A moment hierarchy for Fe₁₂Gd₆ as an octahedron with a site inserted in each edge

Sites 1…6 are Gd³⁺ (s = 7/2); sites 7…18 are Fe³⁺ (s = 5/2). H = Σ J Sᵢ·Sⱼ over 24 bonds (model values, cm⁻¹):
J = 2 on 1–7, 1–8, 1–9, 1–10, 2–7, 2–11, 2–12, 2–13, 3–8, 3–11, 3–14, 3–15, 4–9, 4–14, 4–16, 4–17, 5–10, 5–12, 5–16, 5–18, 6–13, 6–15, 6–17, 6–18
It has 5.7×10¹⁴ states and 48 site symmetries. Enclose its ground-state energy E₀.

Bounds are rounded outwards (lower ones down, upper ones up). Gaps and percentages come from the printed bounds.

Luttinger–Tisza. As a matrix, J + diag(μ) ⪰ 0 for μ = 5.96 on {1…6} and 5.37 on {7…18}. Then H + ½Σ μSᵢ² is a sum of squares, and E₀ ≥ −½Σ μ s(s+1) = −½(6×5.96×15.75 + 12×5.37×8.75) ≥ −563.54. With s² instead, unentangled states have ⟨H⟩ ≥ −420.41.

Or split H into solvable pieces and their symmetry images, and add up the minima. S(A) sums the spins on the sites A:
  2 S₁·S(7,8,9,10) ≥ −2×(7/2)×(10 + 1) = −77 [6 images]
So E₀ ≥ −6×77 = −462. Luttinger–Tisza's optimum would make 2 S₁·S(7,8,9,10) ≈ −94, below its minimum.

Matrix-product states of spin 9 keeping 10, 30, 100 and 300 multiplets (50 s) certify E₀ ≤ −448.28, −452.33, −453.15 and −453.202. From below, minimize ⟨H⟩ over moments that obey ⟨O†O⟩ ≥ 0 for O in a growing span of operators, and two commutator conditions that any ground state meets. Quadratics are Sᵢ·Sⱼ, Sᵢ×Sⱼ and the symmetric traceless tensors SᵢᵃSⱼᵇ (also with i = j). Gaps are relative to the best trial energy, −453.202:
  the identity and the 18 spins, which is Luttinger–Tisza with the best μ (9 moments, <0.1 s): E₀ ≥ −563.49, gap 24%
  + quadratics on the 24 bonds (59 moments, <0.1 s): E₀ ≥ −458.31, gap 1.1%
  + quadratics on 72 pairs within distance 2 (216 moments, 0.3 s): E₀ ≥ −454.39, gap 0.26%
  + quadratics on all 153 pairs (339 moments, 0.9 s): E₀ ≥ −453.65, gap 0.099%
  + ⟨[H, Sᵢ·Sⱼ×Sₖ]⟩ = 0 (339 moments, 0.9 s): no gain at this precision
  + ⟨[O†, [H, O]]⟩ ≥ 0 (339 moments, 2 s): E₀ ≥ −453.58, gap 0.083%
  + Sᵢ(Sⱼ·Sₖ) and Sᵢ·Sⱼ×Sₖ on connected sites (841 moments, 3 s): E₀ ≥ −453.243, gap 0.0090%
So −25.1802 ≤ E₀/18 ≤ −25.1778. Entanglement gains at least −420.41 + 453.202 = 32.792 cm⁻¹, and the enclosure's width, 0.041, is 0.13% of that.

The quadratics gain 109.84 in reaching −453.65. That bound falls to −460.95 (7% of the gain lost) without Sᵢ·Sⱼ, falls to −531.29 (71% of the gain lost) without Sᵢ×Sⱼ and barely changes without the tensors.

Uncertified mean ⟨Sᵢ·Sⱼ⟩ in the last relaxation (trial state in brackets), for 123 of the 153 pairs:
  distance 1: −9.44 (−9.44) on 24 pairs like 1–7
  distance 2: 11.34 (11.34) on 12 pairs like 1–2, 6.04 (6.04) on 24 pairs like 7–8, 6.01 (6.01) on 12 pairs like 7–9
  distance 3: −8.14 (−8.14) on 24 pairs like 1–11, −8.02 (−8.03) on 24 pairs like 1–13
  distance 4: 10.93 (10.94) on 3 pairs like 1–6
The pieces' gap of 1.9% arises as the trial state's unrounded correlations give 2 S₁·S(7,8,9,10) ≈ −75.5 against −77.

With ⟨H⟩ at most the trial energy, quadratics and commutators certify that in any ground state ⟨Sᵢ·Sⱼ⟩, averaged over the 12 pairs like 1–2, is in [11.21, 11.39], out of [−15.75, 12.25]. Likewise 89.1 ≤ S(S+1) ≤ 91.5, so the total spin is 9. As no loop is frustrated, Lieb–Mattis agrees.